The band edge of a layered potential

A particle on the line has H = −d²/dx² + V (ħ²/2m = 1). V is periodic, and each period has layers of widths w = (1/2, 1/2, 1/4, 1/2) and heights h = (0, 10, 3, 2). Enclose the bottom E₀ of the spectrum.

Bounds are rounded outwards (lower ones down, upper ones up), the free gap is rounded down, and the rank-one test's sum is rounded up. Percentages come from the rounded numbers as printed.

The bottom belongs to a periodic function, and H ≥ V + W′ − W² for any W. The mean of V is μ = (5 + 3/4 + 1)/(7/4) = 27/7, an upper bound. With W′ = μ − V, W passes the interfaces at 0, 27/14, −8/7, −13/14, 0 plus a constant, so centring it gives E₀ ≥ 27/7 − (43/28)² = 1175/784 > 1.498.

On one period −d²/dx² ≥ Δ(1 − |1⟩⟨1|), with Δ ≤ 4π²/(Σw)², the free gap, and |1⟩ the normalized constant. By Cauchy–Schwarz, H ≥ E if E < Δ and Σw/(h + Δ − E) ≤ Σw/Δ. Here 64π²/49 > 25/2 = Δ, and E = 14/5 passes the rank-one test: 5/97 + 5/197 + 5/254 + 5/117 ≤ 0.13935 ≤ 7/50. So E₀ ≥ 14/5 = 2.8.

For an upper bound let g be periodic with mean zero and g″ = V − μ, so that ∫Vg = −∫g′². At depth t in each layer, the first-order correction is
  g = 69/224 + 3t/28 − 27t²/14: ∫g′² = 117/224, ∫g² = 11769/501760
  g = −27/224 − 51t/28 + 43t²/14: ∫g′² = 2041/4704, ∫g² = 3847/71680
  g = −59/224 + 5t/4 − 3t²/7: ∫g′² = 1027/3136, ∫g² = 15263/3010560
  g = 5/224 + 29t/28 − 13t²/14: ∫g′² = 937/4704, ∫g² = 12209/501760
In all ∫g′² = 1993/1344, ∫g² = 1309/12288 and ∫(V − μ)g² = 3399/17920. So 1 + (4/5)g gives E₀ ≤ 27/7 + (−1993/1400 + 3399/28000)/(7/4 + 1309/19200) < 3.141.

So 2.800 ≤ E₀ ≤ 3.141, a gap of 47% of the depth below V's mean (0.724). Numerically (uncertified) E₀ ≈ 3.1329. On the same scale the lower bounds 1.498 and 2.800 miss it by 226% and 46%, and the upper bounds 3.858 and 3.141 by 100% and 1.1%.